Weighted clusters for the spin-1 bilinear-biquadratic model on the line graph of the quartz net, J = (1, 1, 1), b = −1

Spins 1 sit on the infinite line graph of the quartz net (a site on each of its bonds, with two sites joined if those bonds meet). Its 3D cell has six sites (A1 to A6), and A6(1,0,1) is A6 shifted by (1,0,1) cells. Each cell's 18 bonds form three symmetry classes:
class 1, J₁ = 1: A1–A5, A1–A6(1,0,1), A2–A3, A2–A4, A3–A4(0,0,−1), A5–A6(1,0,0) (making chains)
class 2, J₂ = 1: A1–A4, A1–A4(1,1,0), A2–A5, A2–A5(−1,0,0), A3–A6, A3–A6(0,−1,0) (making chains)
class 3, J₃ = 1: A1–A2, A1–A3(1,1,1), A2–A6, A3–A5(−1,0,0), A4–A5, A4–A6(0,−1,1) (making chains)
H = Σ J [Sᵢ·Sⱼ + b (Sᵢ·Sⱼ)²] counts each bond once, with b = −1 and ħ = 1. Bound the ground-state energy per site, e.

Bounds are rounded outwards (lower ones down, upper ones up), and a tiny safety margin can shift even round values. Gaps and percentages come from the printed numbers.

Let c₁, c₂, c₃ be the means of ⟨S·S⟩ over each class and q₁, q₂, q₃ those of ⟨(S·S)²⟩ over each class. Then e = c₁ + c₂ + c₃ − q₁ − q₂ − q₃. One bond has S·S = −2, −1, 1 at total spin 0, 1, 2, with levels −6, −2, 0. Term by term, e ≥ −3 × 6 = −18.0000.

Any state bounds e from above. These repeat a unit along the given cell vectors, perhaps with commuting or disjoint gates on top, so that interval arithmetic can evaluate them on the infinite lattice.
optimized unit | repeated by | e ≤
six unentangled spins | (1,0,0) (0,1,0) (0,0,1) | −6 + 10⁻⁶
two 10-site and one 4-site cluster | (1,2,1) (1,2,−1) (1,0,0) | −7.0862
one 10-site and one 8-site cluster joined by four 3-site gates | (1,2,−1) (1,0,0) (0,1,1) | −7.3955

For Anderson's cluster bound, spread one cell's total couplings, 6 for c₁, 6 for c₂, 6 for c₃, −6 for q₁, −6 for q₂ and −6 for q₃, over the matching terms in a cluster, to make an operator W. Averaged over its symmetry copies, ⟨W⟩ = 6e in the ground state, so e ≥ λ/6 for its lowest eigenvalue λ. The weights can be tuned, and other terms added with weights that cancel over equivalent places, since neither changes that average. These are six of 43 clusters tried with tuned weights, each the best trade-off of bound and simplicity in its size range, except V, picked as a weaker contrast:
I, a triangle: A1, A2, A4
II, a triangle with two of its ten neighbours: A1, A2, A4, A5, A5(−1,0,0)
III, A1 with its six neighbours: A1, A5, A6(1,0,1), A4, A4(1,1,0), A2, A3(1,1,1)
IV, a tetrahedron with four of its twelve neighbours: A1, A2, A4, A5, A3, A5(−1,0,0), A6, A6(1,0,0)
V, a tetrahedron with four of its twelve neighbours: A1, A2, A4, A5, A3, A3(0,0,1), A6(1,0,0), A6(1,0,1)
VI, a class-2 bond with its eight neighbours: A1, A4, A3(0,0,1), A6(1,0,1), A6(0,−1,1), A3(1,1,1), A1(−1,−1,0), A4(1,1,0), A2, A5

The table has certified lower bounds on e, with the number of free weights in brackets. The gap is from a row's best bound to the best trial state's energy, relative to 3.3955, that state's depth below the infinite-temperature energy −4.
cluster | sites | bonds by class | equal weights | tuned weights | added pair terms | added four-site terms | gap | seconds
I | 3 | 1+1+1 | −10.0001 | none free | none free | not run | 77% | <0.1
II | 5 | 2+3+2 | −9.8579 | −9.1136 (8) | none free | none free | 51% | 0.1
III | 7 | 4+4+4 | −8.9132 | −8.0715 (6) | none free | none free | 20% | 0.4
IV | 8 | 5+4+4 | −9.2801 | −8.0709 (20) | −8.0605 (32) | −8.0590 (98) | 20% | 30
V | 8 | 6+2+2 | −10.2577 | −9.0403 (2) | none free | none free | 48% | 0.8
VI | 10 | 6+6+6 | −8.9568 | −8.0135 (14) | −8.0010 (20) | not run | 18% | 30
On VI, tuned weights close 60% of the gap from −8.9568 and added pair terms 0.80%. The 7 sites of III beat the 8 of V by 0.9688.

Number the sites of III from 1 to 7. Each row's terms share its weight evenly.
for | terms | equal weight | mean in a ground state of that W | tuned weight
c₁ | 1–2, 1–3 | 3 | −0.439 | 2.48
c₁ | 4–6, 5–7 | 3 | −0.659 | 3.52
c₂ | 1–4, 1–5 | 3 | −0.439 | 2.48
c₂ | 2–6, 3–7 | 3 | −0.659 | 3.52
c₃ | 1–6, 1–7 | 3 | −0.439 | 2.48
c₃ | 2–4, 3–5 | 3 | −0.659 | 3.52
q₁ | 1–2, 1–3 | −3 | 2.185 | −8.31
q₁ | 4–6, 5–7 | −3 | 2.659 | 2.31
q₂ | 1–4, 1–5 | −3 | 2.185 | −8.31
q₂ | 2–6, 3–7 | −3 | 2.659 | 2.31
q₃ | 1–6, 1–7 | −3 | 2.185 | −8.31
q₃ | 2–4, 3–5 | −3 | 2.659 | 2.31
Equal weights let q₃ be 2.185 on 1–6 but 2.659 on the equivalent 2–4. Tuning gives these two terms the weights −4.2 and 1.2, and both means become 2.274 in a mixture of the tuned W's lowest states. For total Sᶻ = 0, 1, 2, 3, 4, W's lowest levels are −48.4350, −48.4293, −48.4029, −48.4029, −48.4029, and no other sector goes below the least of them. With these rounded weights, interval Cholesky factorization proves W ≥ −48.4351, so e ≥ −8.0726. The table's −8.0715 comes from a separate certificate, with the weights tuned to seven decimals.

The best lower bound is the table's entry for VI with added pair terms, whose certificate isn't printed. So −8.0010 ≤ e ≤ −7.3955, which is 1.3955 to 2.0010 below the unentangled state's −6.
uncertified mean | optimum of cluster VI | best trial state | difference × coefficient in e
c₁ | −0.3985 | −0.3228 | 0.0757
c₂ | −0.4908 | −0.3595 | 0.1313
c₃ | −0.3982 | −0.3175 | 0.0807
q₁ | 2.2215 | 2.1209 | 0.1006
q₂ | 2.2704 | 2.1602 | 0.1102
q₃ | 2.2213 | 2.1147 | 0.1066
The last column adds up to 0.6051, which differs from cluster VI's gap of 0.6055 owing to rounding.

Retuning cluster IV, without added terms, at other values of b gives these bounds, beside some of its uncertified means:
b | e ≥ | q₁ | q₂ | q₃
−1.75 | −13.2436 | 2.30 | 2.31 | 2.31
−1.5 | −11.5125 | 2.30 | 2.31 | 2.31
−1.25 | −9.7852 | 2.29 | 2.30 | 2.30
−0.75 | −6.3769 | 2.23 | 2.25 | 2.24
−0.5 | −4.7136 | 2.18 | 2.19 | 2.19
0 | −1.6667 | 1.65 | 1.64 | 1.62
Used as a trial state at another b, the original ground state has energy e + (q₁ + q₂ + q₃)(b + 1), which can't be below that row's bound. Since e ≤ −7.3955, b = 0 gives q₁ + q₂ + q₃ ≥ (−1.6667 + 7.3955)/1 ≥ 5.728 and b = −1.75 gives q₁ + q₂ + q₃ ≤ (−13.2436 + 7.3955)/(−0.75) ≤ 7.798.